Ground-state bootstrap of two coupled Kerr oscillators with one-photon driving

Bosonic modes a and b have, with no cut-off on the number of quanta,
  H = a†²a² + 2a†a − 3(a† + a) + 2b†²b² − 3b†b + 2(a†b† + ab) + 2(a†b†a + a†ab).
Bound its lowest eigenvalue E₀ on both sides.

Bounds, including derived ones, are rounded outwards (lower ones down, upper ones up). Widths and growth factors come from the printed numbers, and keep two significant digits.

Means are taken in a ground state, averaged over complex conjugation, so they are real. The equations of motion are
  [a, H] = 2a†a² + 2b†a + 2ab + 2a + 2b† − 3
  [b, H] = 4b†b² + 2a†a + 2a† − 3b
Stationarity, ⟨[O, H]⟩ = 0, gives
  O = a: 2⟨a†a²⟩ + 2⟨ab⟩ + 2⟨b†a⟩ + 2⟨a⟩ + 2⟨b⟩ − 3 = 0
  O = b: 4⟨b†b²⟩ + 2⟨a†a⟩ + 2⟨a⟩ − 3⟨b⟩ = 0
  O = a²: 4⟨a†a³⟩ + 4⟨a²b⟩ + 4⟨b†a²⟩ + 6⟨a²⟩ + 4⟨b†a⟩ − 6⟨a⟩ = 0
  O = a†b: −2⟨a†b†a²⟩ + 4⟨b†²ab⟩ + 2⟨a†a²⟩ − 2⟨b†ab⟩ − 2⟨b†²a⟩ + 2⟨a²⟩ − 5⟨b†a⟩ − 2⟨b²⟩ + 3⟨b⟩ = 0
  O = ab: 2⟨a†a²b⟩ + 4⟨b†ab²⟩ + 2⟨a†a²⟩ + 2⟨ab²⟩ + 2⟨b†ab⟩ + 2⟨a†a⟩ − ⟨ab⟩ + 2⟨b†b⟩ + 2⟨a⟩ − 3⟨b⟩ + 2 = 0
No operator lowers the ground energy, so ⟨O†[H, O]⟩ ≥ 0:
  O = a: −2⟨a†²a²⟩ − 4⟨a†ab⟩ − 2⟨a†a⟩ − 2⟨ab⟩ + 3⟨a⟩ ≥ 0
  O = a†: 2⟨a†²a²⟩ + 4⟨a†ab⟩ + 6⟨a†a⟩ + 2⟨ab⟩ − 3⟨a⟩ + 4⟨b⟩ + 2 ≥ 0
  O = b: −4⟨b†²b²⟩ − 2⟨a†ab⟩ − 2⟨ab⟩ + 3⟨b†b⟩ ≥ 0
  O = b†: 4⟨b†²b²⟩ + 2⟨a†ab⟩ + 2⟨ab⟩ + 5⟨b†b⟩ − 3 ≥ 0
  O = a†a: −2⟨ab⟩ + 3⟨a⟩ ≥ 0
  O = a†b: 2⟨a†²b†a²b⟩ − 4⟨a†b†²ab²⟩ − 2⟨a†²a²b⟩ + 4⟨a†b†ab²⟩ − 2⟨a†a²b⟩ + 9⟨a†b†ab⟩ + 2⟨b†ab²⟩ − 4⟨b†²b²⟩ − 4⟨a†ab⟩ − 3⟨b†ab⟩ + 4⟨b†b²⟩ − 4⟨ab⟩ + 5⟨b†b⟩ ≥ 0

For a short certificate, H equals −25.8 + v†Gv, where the positive pivots of G's Gaussian elimination show that it is a sum of squares:
  v = (b†b, a†a, b, a, b†, a†, 1), G = [2, 0, −1.735, 0.673, 1.735, −0.673, −5.744; 0, 1, 1.126, 0.643, 0.874, −0.643, −0.929; −1.735, 1.126, 3.953, 0.8493, 0, 0.388, 4.273; 0.673, 0.643, 0.8493, 1.84, 1.612, 0, −4.231; 1.735, 0.874, 0, 1.612, 2.535, −0.8493, −6.008; −0.673, −0.643, 0.388, 0, −0.8493, 1.018, 1.874; −5.744, −0.929, 4.273, −4.231, −6.008, 1.874, 22.247], pivots ≈ 2.0, 1.0, 1.2, 0.77, 0.0057, 0.0072, 0.053
So E₀ ≥ −25.8.

By themselves, squares O†O with O above degree 2 add nothing, since their leading terms can't cancel. They count in the rows that impose both ⟨O†O⟩ ≥ 0 and ⟨O†[H, O]⟩ ≥ 0. The table has the least and greatest ⟨H⟩ that the constraints allow, for all O up to a degree, from exactly checked semidefinite duals. The width between them is relative to 4.37, the best upper bound's gain over the best coherent state, whose energy is about −21.025.

constraints | free moments | lower | upper | width | seconds
squares only | 37 | −25.418 | none | — | 0.06
both, degree 2 | 52 | −25.417 | −15.28 | 2.3 | 0.2
both, degree 3 | 121 | −25.398415 | −25.3939 | 0.0010 | 3
both, degree 4 | 229 | −25.39839574 | −25.39839544 | 6.9×10⁻⁸ | 26

A trial state with 30 oscillator states a mode gives E₀ ≤ −25.39839573. With constraints left out at degree 3, each bound's distance from the opposite end of the best interval, [−25.39839574, −25.39839573], grows by the factor in brackets:

restriction | lower | upper
O above degree 2 only annihilates | −25.409 (×550) | −22.64 (×610)
O above degree 2 has at most one creation operator | −25.4002 (×94) | −24.37 (×230)
no O above degree 2 mixes modes | −25.3998 (×73) | −24.30 (×240)
⟨O†[H, O]⟩ ≥ 0 only to degree 2, stationarity kept | −25.39879 (×20) | −25.14 (×57)
⟨O†O⟩ only to degree 2 | −25.4045 (×320) | −24.74 (×150)

With ⟨H⟩ at most the trial state's energy, the constraints bound other means, beside uncertified values.

mean of | certified at degree 3 | an optimum with squares only
a†a | [4.19298, 4.19302] | 4.19
b†b | [2.86699, 2.86702] | 2.87
a†²a² | [15.20629, 15.20645] | 15.20
a† + a | [3.95262, 3.95264] | 3.95
a†² + a² | [6.81259, 6.81265] | 6.79
a†b + b†a | [−6.11304, −6.11296] | −6.10
a†b† + ab | [−7.03163, −7.03158] | −7.03
a†b†ab | [12.68028, 12.68039] | 12.68

The best coherent state, rounded to a = 1.9 and b = −1.6, gives E₀ ≤ −20.984. The ratio ⟨a†²a²⟩/⟨a†a⟩² is in [0.8649, 0.8650], so the number distribution is narrower than Poisson's. The variance of a + a† is in [0.5751, 0.5755], below the vacuum's 1. The covariance of a†a and b†b is positive, in [0.65880, 0.65916].